Order of two Bloch levels at Γ in a tetragonal lattice with space group P4̄2₁c

A particle in the infinite continuum has H = −∇² + V, with

V = −2 C₁ − 1.5 C₂ − 2 C₃
C₁ = sin 2x sin y − sin x sin 2y
C₂ = cos 2x sin z − cos 2y sin z
C₃ = cos 2x cos y cos z + cos x cos 2y cos z

The coordinates are the phases bᵢ·r of the cell's reciprocal basis, so ∇² = ∂x² + ∂y² + 1.5∂z², with energies in units of ħ²b₁²/2m. Reciprocal vectors G = (h, j, l) have integer entries, and |G|² = h² + j² + 1.5l².

At Bloch vector k = (0, 0, 0), sector A is even under (x, y, z) → (y + π, x + π, z + π), and odd under (−y + π, −x + π, z + π). Sector B is even under (−y + π, −x + π, z + π), and odd under (−x + π, y + π, −z + π). Bound their lowest levels, E_A and E_B, and Δ = E_B − E_A.

Bounds and percentage ranges are rounded outwards (lower limits down, upper ones up). Percentages, and bounds on Δ for this V, come from the printed numbers.

Term by term V ≥ −(2×2 + 1.5×2 + 2×2) = −11, and subdividing the cell proves V ≥ v = −4.89.

Sector A has symmetrized waves of kinetic energy 1, 2, 2.5, …, of which 23 are needed.

function | kinetic energy t | mean square
f₁ = sin x − sin y | 1 | 1
f₂ = sin(x + y) | 2 | 1/2
f₃ = sin x sin z + sin y sin z | 2.5 | 1/2
f₄ = sin x cos z + sin y cos z | 2.5 | 1/2
f₅ = sin(x − y) sin z | 3.5 | 1/4
f₆ = sin(x − y) cos z | 3.5 | 1/4
f₇ = sin 2x + sin 2y | 4 | 1
f₈ = sin(2x − y) + sin(x − 2y) | 5 | 1
f₉ = sin(2x + y) sin z + sin(x + 2y) sin z | 6.5 | 1/2
f₁₀ = sin(2x − y) sin z − sin(x − 2y) sin z | 6.5 | 1/2
f₁₁ = sin(2x − y) cos z − sin(x − 2y) cos z | 6.5 | 1/2
f₁₂ = sin(2x + 2y) | 8 | 1/2
f₁₃ = sin 3x − sin 3y | 9 | 1
f₁₄ = sin(2x − 2y) cos z | 9.5 | 1/4
f₁₅ = sin(3x + y) + sin(x + 3y) | 10 | 1
f₁₆ = sin(3x − y) − sin(x − 3y) | 10 | 1
f₁₇ = sin 3x sin z + sin 3y sin z | 10.5 | 1/2
f₁₈ = sin 3x cos z + sin 3y cos z | 10.5 | 1/2
f₁₉ = sin(3x + y) sin z − sin(x + 3y) sin z | 11.5 | 1/2
f₂₀ = sin(3x + y) cos z − sin(x + 3y) cos z | 11.5 | 1/2
f₂₁ = sin(3x − y) cos z + sin(x − 3y) cos z | 11.5 | 1/2
f₂₂ = sin(3x + 2y) − sin(2x + 3y) | 13 | 1
f₂₃ = sin(3x + 2y) cos z + sin(2x + 3y) cos z | 14.5 | 1/2

C₁f₁ = (1/2) f₂ − (1/2) f₇ + (1/2) f₁₂ − (1/4) f₁₅ + (1/4) f₁₆
C₂f₁ = −(1/2) f₃ − (1/2) f₉ + (1/2) f₁₀ + (1/2) f₁₇
C₃f₁ = −(1/2) f₆ + (1/2) f₁₄ + (1/4) f₂₀ + (1/4) f₂₁
Vf₁ = −f₂ + 0.75 f₃ + f₆ + f₇ + 0.75 f₉ − 0.75 f₁₀ − f₁₂ − f₁₄ + 0.5 f₁₅ − 0.5 f₁₆ − 0.75 f₁₇ − 0.5 f₂₀ − 0.5 f₂₁
C₁f₂ = (1/4) f₁ − (1/4) f₈ + (1/4) f₁₃ − (1/4) f₂₂
C₂f₂ = −f₅ + (1/2) f₁₉
C₃f₂ = −(1/4) f₄ + (1/4) f₁₁ + (1/4) f₁₈ + (1/4) f₂₃
Vf₂ = −0.5 f₁ + 0.5 f₄ + 1.5 f₅ + 0.5 f₈ − 0.5 f₁₁ − 0.5 f₁₃ − 0.5 f₁₈ − 0.75 f₁₉ + 0.5 f₂₂ − 0.5 f₂₃

So f₁ has energy θ = 1, and squared couplings (after normalization) w₂ = 1²/2 = 0.5, w₃ = 0.75²/2 = 0.28125, w₆ = 1²/4 = 0.25, w₇ = 1² = 1, w₉ = 0.75²/2 = 0.28125, w₁₀ = 0.75²/2 = 0.28125, w₁₂ = 1²/2 = 0.5, w₁₄ = 1²/4 = 0.25, w₁₅ = 0.5² = 0.25, w₁₆ = 0.5² = 0.25, w₁₇ = 0.75²/2 = 0.28125, w₂₀ = 0.5²/2 = 0.125 and w₂₁ = 0.5²/2 = 0.125. Orthogonal to f₁ and f₂, H ≥ t + v ≥ 2.5 − 4.89 = −2.39. So E = −2.54 is a lower bound if the Schur complement of H − E on f₁ and f₂ is nonnegative. Each other function lowers that by at most the product of its couplings over t + v − E, which leaves [[a, b], [b, c]], with
a = 3.54 − 0.28125/0.15 − 0.25/1.15 − 1/1.65 − 0.5625/4.15 − 0.5/5.65 − 0.25/7.15 − 0.5/7.65 − 0.28125/8.15 − 0.25/9.15 ≥ 0.455
c = 2.27 − 0.125/0.15 − 0.5625/1.15 − 0.25/2.65 − 0.125/4.15 − 0.25/6.65 − 0.125/8.15 − 0.28125/9.15 − 0.25/10.65 − 0.125/12.15 ≥ 0.705
b = −0.5
As a > 0 and ac ≥ b², E_A ≥ −2.54. From above, f₁ + u f₂ has energy (1 − u + u²)/(1 + 0.5 u²), and u = 0.73 gives E_A ≤ 0.64.

Sector B starts at t = 1, 2, 2.5, …, of which 15 are needed.

function | t | mean square
g₁ = cos x − cos y | 1 | 1
g₂ = sin x sin y | 2 | 1/4
g₃ = cos x sin z + cos y sin z | 2.5 | 1/2
g₄ = cos 2x cos y − cos x cos 2y | 5 | 1/2
g₅ = cos 2x cos z − cos 2y cos z | 5.5 | 1/2
g₆ = sin 2x sin y cos z + sin x sin 2y cos z | 6.5 | 1/4
g₇ = cos 2x cos y sin z + cos x cos 2y sin z | 6.5 | 1/4
g₈ = sin 2x sin 2y | 8 | 1/4
g₉ = cos 3x − cos 3y | 9 | 1
g₁₀ = sin 3x sin y + sin x sin 3y | 10 | 1/2
g₁₁ = cos 3x sin z + cos 3y sin z | 10.5 | 1/2
g₁₂ = cos 3x cos y cos z − cos x cos 3y cos z | 11.5 | 1/4
g₁₃ = sin 3x sin y sin z − sin x sin 3y sin z | 11.5 | 1/4
g₁₄ = cos 3x cos 2y − cos 2x cos 3y | 13 | 1/2
g₁₅ = sin 3x sin 2y cos z + sin 2x sin 3y cos z | 14.5 | 1/4

C₁g₁ = g₂ − g₈ + (1/2) g₁₀
C₂g₁ = (1/2) g₃ − g₇ + (1/2) g₁₁
C₃g₁ = −(1/2) g₅ + (1/2) g₁₂
Vg₁ = −2 g₂ − 0.75 g₃ + g₅ + 1.5 g₇ + 2 g₈ − g₁₀ − 0.75 g₁₁ − g₁₂
C₁g₂ = (1/4) g₁ + (1/4) g₄ − (1/4) g₉ + (1/4) g₁₄
C₂g₂ = (1/2) g₁₃
C₃g₂ = −(1/4) g₆ + (1/4) g₁₅
Vg₂ = −0.5 g₁ − 0.5 g₄ + 0.5 g₆ + 0.5 g₉ − 0.75 g₁₃ − 0.5 g₁₄ − 0.5 g₁₅

Here θ = 1, and w₂ = 2²/4 = 1, w₃ = 0.75²/2 = 0.28125, w₅ = 1²/2 = 0.5, w₇ = 1.5²/4 = 0.5625, w₈ = 2²/4 = 1, w₁₀ = 1²/2 = 0.5, w₁₁ = 0.75²/2 = 0.28125 and w₁₂ = 1²/4 = 0.25. Keeping g₁ and g₂, with E = −2.5 below 2.5 − 4.89:
a = 3.5 − 0.28125/0.11 − 0.5/3.11 − 0.5625/4.11 − 1/5.61 − 0.5/7.61 − 0.28125/8.11 − 0.25/9.11 ≥ 0.339
c = 1.125 − 0.125/2.61 − 0.0625/4.11 − 0.25/6.61 − 0.140625/9.11 − 0.125/10.61 − 0.0625/12.11 ≥ 0.991
b = −0.5
As a > 0 and ac ≥ b², E_B ≥ −2.5. From above, g₁ + u g₂ has energy (1 − u + 0.5 u²)/(1 + 0.25 u²), and u = 1.2 gives E_B ≤ 0.39.

So far −3.14 ≤ Δ ≤ 2.93, which leaves the order open. Now let P project on a sector's n functions of least kinetic energy, listed above or not. Ritz's upper bound ignores the rest. Schur's lower bound keeps the couplings to them, but lowers V to −4.89 among them. Aronszajn's lowers W = V + 4.89 ≥ 0 to WP(PWP)⁻¹PW, and also bounds the second level, which Temple's inequality needs.

sector | n | Ritz (upper) | Schur | Aronszajn | Temple | (upper − best lower)/splitting | time
A | 1 | 1.00 | −3.08 | −2.92 | no bound | 8751% | 5 ms
A | 4 | 0.50 | −1.92 | −1.54 | no bound | 4554% | 6 ms
A | 9 | 0.19 | −0.50 | −0.39 | no bound | 1295% | 5 ms
A | 20 | 0.04 | −0.25 | −0.22 | −3.04 | 580% | 9 ms
A | 47 | −0.119 | −0.136 | −0.136 | −0.378 | 38% | 19 ms
A | 104 | −0.1311 | −0.1324 | −0.1323 | −0.1632 | 2.7% | 45 ms
A | 230 | −0.1321332 | −0.1321409 | −0.1321408 | −0.1324907 | 0.017% | 0.2 s
B | 1 | 1.00 | −3.20 | −2.95 | no bound | 8818% | 5 ms
B | 3 | 0.29 | −0.84 | −0.65 | no bound | 2098% | 4 ms
B | 8 | 0.07 | −0.38 | −0.33 | −1.39 | 893% | 5 ms
B | 18 | −0.10 | −0.23 | −0.21 | −0.53 | 246% | 8 ms
B | 40 | −0.1738 | −0.1777 | −0.1776 | −0.2072 | 8.5% | 9 ms
B | 89 | −0.176869 | −0.176940 | −0.176939 | −0.177912 | 0.16% | 26 ms
B | 196 | −0.17693113 | −0.17693129 | −0.17693129 | −0.17693492 | 0.00036% | 80 ms

Hence −0.04479809 ≤ Δ ≤ −0.04479033, and B is lower. The table's percentages take the splitting as 0.04479421. Among all the levels at this k (uncertified), E_A is shared by bands 3 and 4 and E_B is band 2.

First-order perturbation theory gives Δ = 0, missing the splitting. Second order gives 1 − 0.5/1 − 0.28125/1.5 − 0.25/2.5 − 1/3 − 0.5625/5.5 − 0.5/7 − 0.25/8.5 − 0.5/9 − 0.28125/9.5 − 0.25/10.5 ≈ −0.43292 for A, which is provably too low, by 671% to 672% of |Δ|. For B it gives 1 − 1/1 − 0.28125/1.5 − 0.5/4.5 − 0.5625/5.5 − 1/7 − 0.5/9 − 0.28125/9.5 − 0.25/10.5 ≈ −0.65271, which is provably too low, by about 1062% of |Δ|.

With λV in place of V, the two unrounded second-order sums predict Δ ≈ −0.21979 λ².

λ | predicted | certified Δ
−1 | −0.220 | [−0.0448, −0.0447]
0.25 | −0.0137 | [−0.0116, −0.0115]
0.5 | −0.0549 | [−0.0305, −0.0304]
1 | −0.220 | [−0.0448, −0.0447]
2 | −0.879 | [−0.0275, −0.0273]
4 | −3.52 | [−0.0085, −0.0038]